Gap of the spin-2 XXZ ferromagnet with kinks

An infinite spin-2 chain has H = Σhᵢ, with h = 4 − SᶻSᶻ′ − (7/25)(SˣSˣ′ + SʸSʸ′) + (48/25)(Sᶻ − Sᶻ′), where the prime marks the right site. Bound Δ, the infimum of the positive spectrum above the two polarized states and the kinks from down on the left to up on the right.

All bounds are rounded outwards (lower ones down, upper ones up). The percentage width comes from the printed bounds, as does the percentage after “at least”, which is rounded down.

Count Sᶻ + 2 particles on each site. A diagonal similarity turns −H into a Markov generator. A particle hops from a site with a to a neighbour with b at rate u(a)v(b) times 49/50 to the right and 1/50 to the left, where u(1…4) = 1, 2, 3, 4 and v(0…3) = 4, 3, 2, 1. By occupations, minus the generator has these nonzero blocks on one bond:
01 10 (and 1 more with this spectrum): [[2,−2], [−98,98]]/25, eigenvalues 0, 4
02 11 20 (and 1 more with this spectrum): [[8,−8,0], [−147,150,−3], [0,−392,392]]/50, characteristic polynomial x(625x² − 6875x + 15196), eigenvalues 0, 3.06, 7.94
03 12 21 30 (and 1 more with this spectrum): [[6,−6,0,0], [−49,52,−3,0], [0,−147,148,−1], [0,0,−294,294]]/25, characteristic polynomial x(625x³ − 12500x² + 68431x − 95292), eigenvalues 0, 2.14, 6.02, 11.8
04 13 22 31 40: [[16,−16,0,0,0], [−49,58,−9,0,0], [0,−196,200,−4,0], [0,0,−441,442,−1], [0,0,0,−784,784]]/50, eigenvalues 0, 1.24, 4.10, 8.94, 15.7
The largest eigenvalue of any block is at most 79/5. The slowest blocks on two bonds are
001 010 100 (and 1 more with this spectrum): [[2,−2,0], [−98,100,−2], [0,−98,98]]/25, eigenvalues 0, 86/25, 114/25
002 011 020 101 110 200 (and 1 more with this spectrum): [[8,−8,0,0,0,0], [−147,154,−3,−4,0,0], [0,−392,400,0,−8,0], [0,−196,0,200,−4,0], [0,0,−147,−196,346,−3], [0,0,0,0,−392,392]]/50, eigenvalues 0, 2.85, 4.18, 6.43, 7.95, …
3 particles (and 1 more with this spectrum): eigenvalues 0, 2.05, 4.00, 5.38, 6.66, …
4 particles (and 1 more with this spectrum): eigenvalues 0, 1.21, 3.66, 4.10, 5.43, …
5 particles (and 1 more with this spectrum): eigenvalues 0, 2.05, 3.58, 4.62, 5.48, …
6 particles: eigenvalues 0, 2.68, 3.14, 4.44, 6.36, …

Upper bounds. A lone particle or hole has the band w(1 − (7/25)cos k), with w = 4, so Δ ≤ 72/25. A kink's sector has exactly one zero mode, so by min–max the second level of any truncation is at least Δ. The configurations …0044…, …001344…, …0010344…, …002244…, …0014344… give [[16,−16,0,0,0], [−49,66,−4,−9,−4], [0,−196,216,0,0], [0,−196,0,216,0], [0,−196,0,0,216]]/50, whose lowest level is about 0.00748 and whose second is at most 1.233. A droplet, a few particles in the empty chain or holes in the full one, has no zero mode, so its first level counts. It is taken up to translation, at k = 0. Keeping more and more configurations, and leaving out sectors that repeat a last bound:
sector of | configurations kept | Δ ≤ | seconds, including any abandoned larger truncations
…0044… | 5, 23, 226 | 1.233, 1.17688, 1.17612 | 0.6
…00144… | 7, 29, 272 | 2.08, 1.97, 1.97 | 0.8
…00244… | 8, 32, 290 | 2.80, 2.52, 2.51 | 0.7
…00200… | 3, 5, 9, 15, 31 | 5.66, 5.55, 5.53, 5.53, 5.53 | 0.04
…00300… | 6, 15, 45, 120, 496 | 8.10, 7.87, 7.86, 7.86, 7.86 | 0.9
…00400… | 7, 22, 95, 372 | 10.9, 9.93, 9.84, 9.84 | 0.9
…004100… | 12, 45, 238 | 12.2, 11.6, 11.5 | 1

Lower bounds. Let εₘ be the least nonzero level of m consecutive terms with open ends. Terms more than 1 apart commute, so their products are ≥ 0, and ‖h‖ ≤ 79/5. Squaring the block and adding its translates, as Knabe did, then gives Δ ≥ (mεₘ − 79/5)/(m − 1), which no length below makes positive. More flexibly, a semidefinite program makes Σᵢⱼhᵢhⱼ/(m − |i − j|) − γΣhᵢ/m + Y⊗1 − 1⊗Y ≥ 0 on the block, where Y acts on the excited states of m − 1 terms, within each class of strings that they connect. Over all translates Y cancels and only distant products are missing, so H² ≥ γH and Δ ≥ γ.
m | largest matrix | εₘ ≥ | particles in it | unknowns in Y | γ | seconds
2 | 19 | 1.207 | 4 | 30 | 1.17540 | 0.07
3 | 85 | 1.178 | 8 | 813 | 1.17609 | 0.8
4 | 381 | 1.177 | 8 | – | not run | 0.5

What mattered at m = 3. Each version of that inequality is limited by a worst block state (uncertified), whose products at distance 0, 1, … add up to about the best γ, in units of its energy. With Y = 0 it has 2, 96, 2% of its energy on successive terms, whereas Y forces equal shares.
version | % of its energy in the leading parts of h, by particles n on the bond | products by distance | γ
Y = 0 | n = 4: 95, n = 1: 2, n = 7: 2, the rest: 1 | 1.361, −0.255, 0.0003 | 1.106
no products beyond distance 1 | n = 4: 98, n = 1: 1, n = 7: 1, the rest: <1 | 1.305, −0.129 | 1.17543
full | n = 4: 98, n = 1: 1, n = 7: 1, the rest: <1 | 1.304, −0.128, 0.0003 | 1.17609

So 1.17609 ≤ Δ ≤ 1.17612, a width of 0.0026% of the upper bound. The sector of …0044… therefore has a level at least 59% below the lone particle's and hole's bands.